Ising triangular-lattice fragment of seven spins with a mode that stretches three bonds

With Pauli matrices X, Y, Z, and no cut-off on the quanta, whose energy is the unit,
H = h + a†a + gV(a + a†), g = 0.3,
h = 0.25(X₁ + X₂ + X₃ + X₄ + X₅ + X₆ + X₇) − 0.25(Z₁Z₂ + Z₂Z₃ + Z₃Z₄ + Z₃Z₅ + Z₄Z₅ + Z₅Z₆ + Z₅Z₇ + Z₆Z₇),
V = Z₁Z₂ + Z₃Z₄ + Z₆Z₇.
Enclose the lowest energy E.

Bounds are rounded outwards (lower ones down, upper ones up). Gaps come from the printed numbers.

h has the lowest level −2.4666. With |A|² = A†A, dropping |a + gV|² leaves h − 0.09V² ≥ −3.091, where
V² = 3 + 2(Z₁Z₂Z₃Z₄ + Z₁Z₂Z₆Z₇ + Z₃Z₄Z₆Z₇).
The bound ignores the commutators
C = [h, V] = −0.5i(Y₁Z₂ + Z₁Y₂ + Y₃Z₄ + Z₃Y₄ + Y₆Z₇ + Z₆Y₇),
D = [V, C] = −X₁ − X₂ − X₃ − X₄ − X₆ − X₇,
C†C = 1.5 + 0.5(X₁X₂ + X₃X₄ + X₆X₇) + 0.5(Y₁Z₂Y₃Z₄ + Y₁Z₂Z₃Y₄ + Z₁Y₂Y₃Z₄ + Z₁Y₂Z₃Y₄ + Y₁Z₂Y₆Z₇ + Y₁Z₂Z₆Y₇ + Z₁Y₂Y₆Z₇ + Z₁Y₂Z₆Y₇ + Y₃Z₄Y₆Z₇ + Y₃Z₄Z₆Y₇ + Z₃Y₄Y₆Z₇ + Z₃Y₄Z₆Y₇).

Eigenstates have ⟨[H, Va]⟩ = ⟨(C − V)a − gV²⟩ = 0. Adding cg times this and its adjoint turns the square into |a + g(1 − c)V − gcC|², and leaves h − g²[(1 + c²)V² − c(1 − c)D + c²C†C]. Its lowest level, a lower bound on E for any c, is at least −3.086 at c = 0.03, −3.084 at 0.05, −3.082 at 0.1, −3.086 at 0.15 and −3.095 at 0.2 (near the best of eleven values tried, 80 ms in all). For c = 0.1 the operator is
h − 0.0909V² + 0.0081D − 0.0009C†C = −0.27405 + 0.2419(X₁ + X₂ + X₃ + X₄ + X₆ + X₇) + 0.25X₅ − 0.00045(X₁X₂ + X₃X₄ + X₆X₇) − 0.25(Z₁Z₂ + Z₂Z₃ + Z₃Z₄ + Z₃Z₅ + Z₄Z₅ + Z₅Z₆ + Z₅Z₇ + Z₆Z₇) − 0.00045(Y₁Z₂Y₃Z₄ + Y₁Z₂Z₃Y₄ + Z₁Y₂Y₃Z₄ + Z₁Y₂Z₃Y₄ + Y₁Z₂Y₆Z₇ + Y₁Z₂Z₆Y₇ + Z₁Y₂Y₆Z₇ + Z₁Y₂Z₆Y₇ + Y₃Z₄Y₆Z₇ + Y₃Z₄Z₆Y₇ + Z₃Y₄Y₆Z₇ + Z₃Y₄Z₆Y₇) − 0.1818(Z₁Z₂Z₃Z₄ + Z₁Z₂Z₆Z₇ + Z₃Z₄Z₆Z₇).

The adiabatic bound works with the coordinate q = (a + a†)/2 instead. The zero-point energy of an oscillator of frequency κ gives a†a ≥ (1 − κ²)q² − (1 − κ)/2, and what is left can be minimized at each q. The lowest level of h + 0.6qV is concave in q, so it lies above its chords, and its slope is at most 1.8 in size. At q = −1.2, −1, …, 1.2 it is at least −4.356, −4.016, −3.68, −3.352, −3.035, −2.736, −2.467, −2.246, −2.098, −2.046, −2.097, −2.241, −2.453. With κ = 0.3 the worst piece is −2.336 + 1.68q + 0.91q² − 0.35, at q ≈ −0.923, so E ≥ −3.462. A finer grid gives −3.460 at κ = 0.3, and a coherent state at q = −0.85 gives E ≤ −3.040.

Ritz gives −2.846 with 1 quantum, −2.991 with 2, −3.0531 with 4 and −3.0564600 with 8. From below, E ≥ x if every 128×128 pivot Fₙ = h + n − x − (n + 1)g²VFₙ₊₁⁻¹V is positive, where a completed square shows Fₙ ≥ n/2 for large n. With that and Ritz at 17 quanta, E is in [−3.0564609, −3.0564608] (0.4 s). Relative to the shift from h's level (≈ 0.590) the gaps are 5.9% (square), 4.3% (commutator) and 68% (adiabatic).

uncertified means | h | V² | D | C†C
lowest level at c = 0 | −2.40 | 7.71 | 2.20 | 1.80
at c = 0.1 | −2.39 | 7.81 | 2.09 | 1.79
Ritz state, with ⟨a†a⟩ ≈ 0.68 | −2.36 | 7.97 | 1.88 | 1.85

As g varies, with the lower bounds on the left:
g | square | commutator (c) | adiabatic (κ) | E | coherent state
0.075 | −2.501 | −2.499 (0.15) | −2.639 (0.82) | [−2.496, −2.495] | −2.491
0.15 | −2.606 | −2.602 (0.15) | −2.852 (0.65) | [−2.591, −2.590] | −2.577
0.225 | −2.798 | −2.790 (0.1) | −3.118 (0.45) | [−2.771, −2.770] | −2.752
0.3 | −3.091 | −3.082 (0.1) | −3.460 (0.3) | [−3.057, −3.056] | −3.040
0.45 | −4.010 | −4.003 (0.05) | −4.435 (0.15) | [−3.978, −3.977] | −3.968
0.6 | −5.374 | −5.368 (0.03) | −5.826 (0.1) | [−5.348, −5.347] | −5.343